Counting the bound states of the well 1/(r(1 + r²)²)

In the continuum in three dimensions, H = −∇² + V(r) (ħ = 1, mass ½), with V(r) = −300/(r(1 + r²)²). For E = 0, −200 and −800, limit the number N(ℓ) of levels below E with angular momentum ℓ, and the total Σ(2ℓ + 1)N(ℓ).

Limits and their constants are rounded outwards to the digits shown (lower ones down, upper ones up), before being turned into whole counts; bounds on q may have an extra margin. The tables' limits and the percentages come from the printed numbers.

In t = ln r, N(ℓ) counts the levels of −d²/dt² − q below −λ², where λ = ℓ + ½ and q = r²(E − V). At E = 0, q = 300r/(1 + r²)², which peaks at r ≈ 0.58. As q ≤ 97.43 ≤ 10.5², only ℓ ≤ 9 can count (Hardy). Each nodal interval needs its own share of ∫q₊^p dt, where q₊ = max(q, 0) (Bargmann for p = 1, otherwise Glaser–Martin–Grosse–Thirring):
∫q₊ dt = 75π ≈ 235.62, times 1/2, gives N ≤ 117.9/λ
∫q₊² dt = 15000, times 3/16, gives N ≤ 2813/λ³
∫q₊⁴ dt = 675000000/7 ≈ 9.6429×10⁷, times 945/8192, gives N ≤ 11130000/λ⁷
∫√q₊ dt ≈ 38.476, times 2/π, gives N ≤ 24.50, as V is monotonic (Calogero–Cohn)
Solvable wells in t, with y ∝ r^b, give both limits. Morse's c + A(2y − y²) has ⌈(√A − √(λ² − c))/|b| − ½⌉ levels. Pöschl and Teller's c + Ay/(1 + y)² has ⌈(√(A + b²/4) − 2√(λ² − c))/b − ½⌉ levels. A negative count means none. Interval arithmetic proves:
(a) Aimed at ℓ = 6, y = (r/0.63)^(2/3) allows q ≥ −38.37 + 130(2y − y²), so N ≥ ⌈16.602 − 3√(λ² + 38.37)/2⌉.
(b) Aimed at ℓ = 0, y = r/0.63 allows q ≥ 94(2y − y²), so N ≥ ⌈9.195 − λ⌉.
(c) Aimed at ℓ = 6, y = (r/0.53)² allows q ≤ 20.84 + 324y/(1 + y)², so N ≤ ⌈8.514 − √(λ² − 20.84)⌉ for λ² > 20.84.
(d) Aimed at ℓ = 0, y = (r/0.48)^(5/4) allows q ≤ 0.21 + 400y/(1 + y)², so N ≤ ⌈15.508 − 8√(λ² − 0.21)/5⌉.
The table has the three integral limits that depend on λ, which are to be rounded down, and the lettered ones, which are to be rounded up. Then come the range that all the limits prove, Calogero and Cohn's included, and the true N from a validated node count.
ℓ | p=1 | p=2 | p=4 | (a) | (b) | (c) | (d) | proved | N
0 | 235.8 | 22600 | 1430000000 | 7.28 | 8.69 | none | 15.19 | 9–16 | 12
1 | 78.6 | 834 | 652000 | 7.04 | 7.69 | none | 13.23 | 8–14 | 10
2 | 47.2 | 181 | 18300 | 6.58 | 6.69 | none | 11.58 | 7–12 | 9
3 | 33.7 | 65.7 | 1730 | 5.92 | 5.69 | none | 9.96 | 6–10 | 8
4 | 26.2 | 30.9 | 298 | 5.11 | 4.69 | none | 8.35 | 6–9 | 6
5 | 21.5 | 16.91 | 73.2 | 4.17 | 3.69 | 5.45 | 6.74 | 5–6 | 5
6 | 18.2 | 10.3 | 22.8 | 3.13 | 2.69 | 3.89 | 5.14 | 4 | 4
7 | 15.8 | 6.67 | 8.34 | 2.01 | 1.69 | 2.57 | 3.54 | 3 | 3
8 | 13.9 | 4.59 | 3.48 | 0.82 | 0.69 | 1.35 | 1.93 | 1–2 | 2
9 | 12.5 | 3.29 | 1.60 | −0.41 | −0.31 | 0.19 | 0.33 | 0–1 | 0
The total, 383, is bracketed by 9 + 24 + 35 + 42 + 54 + 55 + 52 + 45 + 17 = 333 and 16 + 42 + 60 + 70 + 81 + 66 + 52 + 45 + 34 + 19 = 485. For ℓ ≤ 9, Bargmann alone allows 2308, and all the integrals 1066. Numerically, as λ rises from ½, N drops at λ ≈ 0.573, 1.330, 2.095, 2.870, 3.655, 4.451, 5.258, 6.076, 6.904, 7.742, 8.590 and 9.448. These have Σλ ≈ 58.992 and Σλ³ ≈ 2812.4, which are 50% and 99.98% of their Lieb–Thirring limits, 117.9 and 2813.

At E = −200, q = 300r/(1 + r²)² − 200r², which peaks at r ≈ 0.34 and vanishes at 0.689. As q ≤ 58.85 ≤ 8.5², only ℓ ≤ 7 can count. The integrals are about 113.105, 4410.8, 1.0442×10⁷ and 23.367, so N ≤ 56.56/λ, 827.1/λ³, 1205000/λ⁷ and 14.88.
(a) Aimed at ℓ = 0, y = r/0.34 allows q ≥ −0.04 + 52(2y − y²), so N ≥ ⌈6.711 − √(λ² + 0.04)⌉.
(b) Aimed at ℓ = 5, y = (r/0.3)^(5/2) allows q ≤ 17.09 + 184y/(1 + y)², so N ≤ ⌈4.949 − 4√(λ² − 17.09)/5⌉ for λ² > 17.09.
(c) Aimed at ℓ = 0, y = (r/0.32)^(3/4) allows q ≤ 0.06 + 60(2y − y²), so N ≤ ⌈9.828 − 4√(λ² − 0.06)/3⌉.
ℓ | p=1 | p=2 | p=4 | (a) | (b) | (c) | proved | N
0 | 113.2 | 6620 | 155000000 | 6.17 | none | 9.25 | 7–10 | 7
1 | 37.8 | 246 | 70600 | 5.19 | none | 7.86 | 6–8 | 6
2 | 22.7 | 52.94 | 1980 | 4.20 | none | 6.52 | 5–7 | 5
3 | 16.2 | 19.3 | 188 | 3.20 | none | 5.18 | 4–6 | 4
4 | 12.6 | 9.08 | 32.3 | 2.20 | 3.53 | 3.84 | 3–4 | 3
5 | 10.3 | 4.98 | 7.92 | 1.20 | 2.05 | 2.51 | 2–3 | 2
6 | 8.71 | 3.02 | 2.46 | 0.20 | 0.94 | 1.17 | 1 | 1
7 | 7.55 | 1.97 | 0.91 | −0.80 | −0.05 | −0.16 | 0 | 0
The total, 140, is bracketed by 7 + 18 + 25 + 28 + 27 + 22 + 13 = 140 and 10 + 24 + 35 + 42 + 36 + 33 + 13 = 193.

At E = −800, q = 300r/(1 + r²)² − 800r², which peaks at r ≈ 0.16 and vanishes at 0.312. As q ≤ 25.16 ≤ 5.5², only ℓ ≤ 4 can count. The integrals are about 49.075, 818.85, 354080 and 15.467, so N ≤ 24.54/λ, 153.6/λ³, 40850/λ⁷ and 9.85.
(a) Aimed at ℓ = 3, y = r/0.16 allows q ≥ −3.85 + 29(2y − y²), so N ≥ ⌈4.885 − √(λ² + 3.85)⌉.
(b) Aimed at ℓ = 0, y = r/0.15 allows q ≥ −0.42 + 24(2y − y²), so N ≥ ⌈4.398 − √(λ² + 0.42)⌉.
(c) Aimed at ℓ = 3, y = r/0.17 allows q ≤ 2.47 + 23(2y − y²), so N ≤ ⌈4.296 − √(λ² − 2.47)⌉ for λ² > 2.47.
(d) Aimed at ℓ = 0, y = r/0.19 allows q ≤ 0.14 + 28(2y − y²), so N ≤ ⌈4.792 − √(λ² − 0.14)⌉.
ℓ | p=1 | p=2 | p=4 | (a) | (b) | (c) | (d) | proved | N
0 | 49.1 | 1230 | 5230000 | 2.86 | 3.57 | none | 4.47 | 4–5 | 4
1 | 16.4 | 45.6 | 2400 | 2.41 | 2.76 | none | 3.34 | 3–4 | 3
2 | 9.82 | 9.84 | 66.93 | 1.70 | 1.81 | 2.36 | 2.33 | 2–3 | 2
3 | 7.02 | 3.59 | 6.35 | 0.87 | 0.83 | 1.17 | 1.32 | 1–2 | 1
4 | 5.46 | 1.69 | 1.10 | −0.03 | −0.15 | 0.08 | 0.31 | 0–1 | 0
The total, 30, is bracketed by 4 + 9 + 10 + 7 = 30 and 5 + 12 + 15 + 14 + 9 = 55.